Temple and Lehmann bounds for an ion with a frozen exponential core in the d wave

In the continuum in three dimensions, H = −½∇² + V(r) in atomic units, with V(r) = −3/r − 2(1/r + 1)e^(−2r). Bound the lowest level E with ℓ = 2, using N-term polynomials in r times r³ e^(−1.25r) or in r² times r³ e^(−0.15r²) as reduced radial functions. Errors are relative to the binding energy.

Bounds are rounded outwards (lower ones down, upper ones up), and Temple's parameter ρ is rounded down. Errors and the gap come from the printed numbers.

Temple's bound, E ≥ ⟨H⟩ − σ²/(ρ − ⟨H⟩) with σ² = ⟨H²⟩ − ⟨H⟩², follows from (H − E)(H − ρ) ≥ 0. It needs a ρ above ⟨H⟩ and no higher than the rest of this sector's spectrum. Interval arithmetic shows V + 3/r² ≥ −0.2764 + 0.024065625/sinh²(0.25r) − 0.827465625 sech²(0.25r). That Pöschl–Teller potential, a constant plus ½[α²s(s − 1)/sinh²(αr) − α²b(b + 1) sech²(αr)] with α = 0.25, s = 1.51 and b = 4.67, adds ½[−α²(b − s − 2n)²] to that constant for n nodes. It therefore has its second level at −0.2764 + ½[−(0.25·1.16)²] ≈ −0.3185, so take ρ = −0.32. For reference, node counting gives −0.533847566 < E < −0.533847564. The tables give the N-term Ritz upper bound, that state's variance and Temple bound, and Lehmann's lower bound. Brackets give errors from the middle of the node count's interval.

For u = r³ e^(−1.25r), Hu/u = 0.75/r − 0.78125 − 2e^(−2r)/r − 2e^(−2r). ⟨1/r⟩ = 5/12 ≈ 0.416667, ⟨e^(−2r)/r⟩ = 78125/6377292 ≈ 0.0122505 and ⟨e^(−2r)⟩ = 78125/4782969 ≈ 0.0163340, so ⟨H⟩ ≈ −0.525919. The square is 0.5625/r² − 1.171875/r + 0.6103515625 − 3e^(−2r)/r² + 0.125e^(−2r)/r + 3.125e^(−2r) + 4e^(−4r)/r² + 8e^(−4r)/r + 4e^(−4r), so ⟨H²⟩ ≈ 0.1171875 − 0.4882813 + 0.6103516 − 0.0330763 + 0.0015313 + 0.0510437 + 0.0070138 + 0.0107904 + 0.0049802 ≈ 0.281541 and σ² ≈ 0.004950. Temple subtracts 0.004950/0.2059 ≈ 0.02404.
With u normalized and ru added, the matrices of 1, H and H² are S ≈ [[1, 2.8], [2.8, 8.96]], H ≈ [[−0.525919, −1.52098], [−1.52098, −4.54116]] and G ≈ [[0.281541, 0.826964], [0.826964, 2.53319]]. From the unrounded entries, Ritz's equation is λ² + 0.657033λ + 0.0668627 ≈ 0. Lehmann's bound, the best Temple bound in the span, is the root below ρ of det(G − ρH − λ(H − ρS)), here λ² + 0.290458λ − 0.142452 ≈ 0.
N | Ritz | its σ² | its Temple bound | Lehmann
1 | −0.5259 (1.5%) | 0.00495 | −0.550 (3.0%) | −0.550 (3.0%)
2 | −0.5311 (0.51%) | 0.00529 | −0.557 (4.3%) | −0.550 (3.0%)
3 | −0.53369 (0.030%) | 0.000827 | −0.5376 (0.70%) | −0.5358 (0.37%)
4 | −0.533770 (0.015%) | 0.000414 | −0.5358 (0.37%) | −0.53474 (0.17%)
6 | −0.5338436 (0.00074%) | 0.0000312 | −0.53399 (0.027%) | −0.533908 (0.011%)
8 | −0.53384739 (0.000033%) | 1.58×10⁻⁶ | −0.5338548 (0.0014%) | −0.5338501 (0.00047%)
At N = 8 (70 ms), the Ritz state's innermost 1% of probability carries 76% of σ², and its outermost 1% carries 2%. The node count's ρ = −0.297 would take Lehmann's bound to −0.5338498 (0.00042%).

For u = r³ e^(−0.15r²), Hu/u = −3/r + 1.05 − 0.045r² − 2e^(−2r)/r − 2e^(−2r). ⟨1/r⟩ = 8√30/(75√π) ≈ 0.3296207, ⟨r²⟩ = 35/3 ≈ 11.66667, ⟨e^(−2r)/r⟩ ≈ 0.002834533 and ⟨e^(−2r)⟩ ≈ 0.005240940, so ⟨H⟩ ≈ −0.480013. The square is 9/r² − 6.3/r + 1.1025 + 0.27r − 0.0945r² + 0.002025r⁴ + 12e^(−2r)/r² + 7.8e^(−2r)/r − 4.2e^(−2r) + 0.18r e^(−2r) + 0.18r²e^(−2r) + 4e^(−4r)/r² + 8e^(−4r)/r + 4e^(−4r), so ⟨H²⟩ ≈ 1.0800000 − 2.0766101 + 1.1025000 + 0.8899758 − 1.1025000 + 0.3543750 + 0.0211527 + 0.0221094 − 0.0220119 + 0.0019576 + 0.0044807 + 0.0005246 + 0.0011061 + 0.0006844 ≈ 0.27774 and σ² ≈ 0.04733. Temple subtracts 0.04733/0.1600 ≈ 0.2958.
Adding r²u gives S ≈ [[1, 11.6667], [11.6667, 175]], H ≈ [[−0.480013, −5.58516], [−5.58516, −69.5972]] and G ≈ [[0.277744, 3.0196], [3.0196, 37.5258]]. From the unrounded entries, Ritz's equation is λ² + 0.598607λ + 0.0569211 ≈ 0. Lehmann's is λ² + 0.347230λ − 0.299196 ≈ 0.
N | Ritz | its σ² | its Temple bound | Lehmann
1 | −0.480 (10%) | 0.0473 | −0.776 (45%) | −0.776 (45%)
2 | −0.480 (10%) | 0.0478 | −0.779 (46%) | −0.748 (40%)
3 | −0.511 (4.3%) | 0.0368 | −0.704 (32%) | −0.629 (18%)
4 | −0.513 (3.9%) | 0.03844 | −0.713 (34%) | −0.623 (17%)
6 | −0.522 (2.2%) | 0.0337 | −0.689 (29%) | −0.591 (11%)
8 | −0.5269 (1.3%) | 0.0294 | −0.669 (25%) | −0.576 (7.9%)
At N = 8 (1.5 s), the Ritz state's innermost 1% of probability carries 69% of σ², and its outermost 1% carries 2%.

With ρ = −0.32, the tables give at best −0.5338501 ≤ E ≤ −0.53384739, a gap of 0.00051%.